Exactly solvable pieces for the SU(3) Heisenberg model on a 1/4-depleted triangular lattice, J = (1/3, 1/3, 1)

SU(3) spins, each with three colours, sit on an infinite triangular lattice with 1/4 of its sites removed. Its 2D cell has nine sites (A, B1 to B6, C1, C2), and C2(1,−1) is C2 shifted by (1,−1) cells. Each cell's 18 bonds form three symmetry classes:
class 1, J₁ = 1/3: B1–C2(1,−1), B2–C1, B3–C2, B4–C1(0,−1), B5–C1(−1,0), B6–C2(0,−1) (making three-arm stars)
class 2, J₂ = 1/3: A–B1, A–B2, A–B3, A–B4, A–B5, A–B6 (making six-arm stars)
class 3, J₃ = 1: B1–B2, B1–B4, B2–B3, B3–B5, B4–B6, B5–B6 (making hexagons)
H = Σ J Pᵢⱼ counts each bond once, and Pᵢⱼ swaps two sites' colours. Bound the ground-state energy per site, e.

Decimal bounds are rounded outwards (lower ones down, upper ones up). Gaps and percentages come from the printed numbers.

Let pₖ be the mean of ⟨P⟩ over class k. The classes have 2/3, 2/3 and 2/3 bonds per site, so e = (2/9)p₁ + (2/9)p₂ + (2/3)p₃. An operator inequality on a small piece, averaged over its symmetry copies, constrains p₁, p₂ and p₃ in any state. Minimizing e under such constraints gives a lower bound. A piece's sites are numbered as listed. The sum C of all swaps within a set equals Σ (column − row) over the boxes of its Young diagram, which has at most three rows, and subsets' diagrams combine by the Littlewood–Richardson rule. Diagrams are given by row lengths, in the order of the C terms.

Single bonds allow −1 ≤ p₁, p₂, p₃ ≤ 1, so e ≥ −10/9, with the optimum p = (−1, −1, −1).

Stars.
(a) On the three-arm star {B1, A, B2, B4}, P₁₂+P₁₃+P₁₄ = C(1…4) − C(2…4) has minimum −2, at [2,1,1] [2,1] (C = −2, 0), and next −1, at [3,1] [3] (C = 2, 3). Its bonds 1–2 (class 2) and 1–3, 1–4 (class 3) give p₂ + 2p₃ ≥ −2, which the last optimum's −3 violates.
(b) The three-arm star {B1, B2, B4, C2(1,−1)} has the levels of (a). Its bonds 1–4 (class 1) and 1–2, 1–3 (class 3) give p₁ + 2p₃ ≥ −2, which the last optimum's −3 violates.
(c) On the four-arm star {B1, A, B2, B4, C2(1,−1)}, P₁₂+P₁₃+P₁₄+P₁₅ = C(1…5) − C(2…5) has minimum −2, at [2,2,1] [2,2] (C = −2, 0) and [3,1,1] [3,1] (C = 0, 2), and next −1, at [4,1] [4] (C = 5, 6). Its bonds 1–5 (class 1), 1–2 (class 2) and 1–3, 1–4 (class 3) give p₁ + p₂ + 2p₃ ≥ −2, which the last optimum's −4 violates.
By (a), (b) and (c), e = (1/9)(p₂ + 2p₃) + (1/9)(p₁ + 2p₃) + (1/9)(p₁ + p₂ + 2p₃) ≥ −2/9 − 2/9 − 2/9 = −2/3, now at p = (0, 0, −1).

Simplices gain nothing, as p = (0, 0, −1) still satisfies the one inequality kept for these pieces: 2p₂ + p₃ ≥ −3, from equal weights on the triangle {A, B1, B2}.

Complete multipartite pieces.
(d) On the square {A, B1, B2, B4} (opposite corners first), P₁₃+P₁₄+P₂₃+P₂₄ = C(1…4) − C(3,4) − C(1,2) has minimum −2, at [2,1,1] [2] [1,1] (C = −2, 1, −1) and [2,2] [2] [2] (C = 0, 1, 1), up to swapping like groups of sites, and next 0, for example at [2,1,1] [1,1] [1,1] (C = −2, −1, −1). Its bonds 1–3, 1–4 (class 2) and 2–3, 2–4 (class 3) give 2p₂ + 2p₃ ≥ −2, which the last optimum's −2 just meets.
They gain nothing, as p = (0, 0, −1) still satisfies the one inequality kept for these pieces.

Pieces with weighted inner bonds.
(e) On the braced square {A, B2, B1, B3}, 3(P₂₃+P₂₄) + P₁₂+P₁₃+P₁₄ = C(1…4) + 2C(2…4) − 3C(3,4) has minimum −5, at [2,1,1] [1³] [1,1] (C = −2, −3, −1) and [2,1,1] [2,1] [2] (C = −2, 0, 1), and next −3, at [2,2] [2,1] [2] (C = 0, 0, 1). Its bonds 1–2, 1–3, 1–4 (class 2) and 2–3, 2–4 (class 3), counted with their weights, give 3p₂ + 6p₃ ≥ −5, which the last optimum's −6 violates.
By (b), (c) and (e), e = (1/9)(p₁ + 2p₃) + (1/9)(p₁ + p₂ + 2p₃) + (1/27)(3p₂ + 6p₃) ≥ −2/9 − 2/9 − 5/27 = −17/27, now at p = (−1/3, 0, −5/6).

Trial states give upper bounds.
A group of n sites, antisymmetrized in n colours, has P = −1 inside. Between groups of n and m sites with s colours in common, ⟨P⟩ = s/(nm).
Colour {A, B2, B3} with 1,2,3, {B1, B4, C1(0,−1)} with 1,2,3 and {B5, B6, C2(0,−1)} with 1,2,3, and repeat in every cell. Then p₁ = (2 × (−1) + 4 × 1/3)/6 = −1/9, p₂ = (2 × (−1) + 4 × 1/3)/6 = −1/9 and p₃ = (3 × (−1) + 3 × 1/3)/6 = −1/3, so e ≤ −22/81 < −0.2716.
Random colours have e = 10/27, and the trial state gains 52/81 on that.

Each row keeps the pieces above it, except in the last column. Gaps run from the exact fractions above to the −22/81 of the trial state, relative to that gain.
pieces added | inequalities kept for these pieces (the strongest for each left side) | e ≥ | gap | e ≥ from these and single bonds
single bonds | 6 | −1.1112 | 131% | −1.1112
stars | 10 | −0.6667 | 62% | −0.6667
simplices | 1 | −0.6667 | 62% | −1.1112
complete multipartite pieces | 1 | −0.6667 | 62% | −0.8889
pieces with weighted inner bonds | 21 | −0.6297 | 56% | −0.8149
The last column also rests on:
  for complete multipartite pieces, e = (2/9)p₁ + (4/9)p₃ + (1/9)(2p₂ + 2p₃) ≥ −2/9 − 4/9 − 2/9 = −8/9
  for pieces with weighted inner bonds, e = (2/9)p₁ + (2/9)p₃ + (2/27)(3p₂ + 6p₃) ≥ −2/9 − 2/9 − 10/27 = −22/27
Of the inequalities kept in all rows together, 27 aren't printed above, as no bound in the table needs them.

So −0.6297 ≤ e ≤ −0.2716. The trial state leaves slack 11/9 in (b), 10/9 in (c) and 8/3 in (e). Multiplied by 1/9, 1/9 and 1/27, that is 38%, 34% and 28% of the gap of 29/81. With e ≤ −22/81, single bonds and the lettered inequalities force p₃ ≤ 0.260.

Varying J₂ alone also uses:
  6p₂ ≥ −2, from equal weights on the six-arm star {A, B1, B2, B3, B4, B5, B6}
The bound is then a broken line:
J₂ | optimal p | e ≥
0 to 1/6 | (0, 1/3, −1) | −2/3 + (2/9)J₂
1/6 to 1/2 | (−1/3, 0, −5/6) | −17/27
1/2 to 2 | (−1/3, −1/3, −2/3) | −14/27 − (2/9)J₂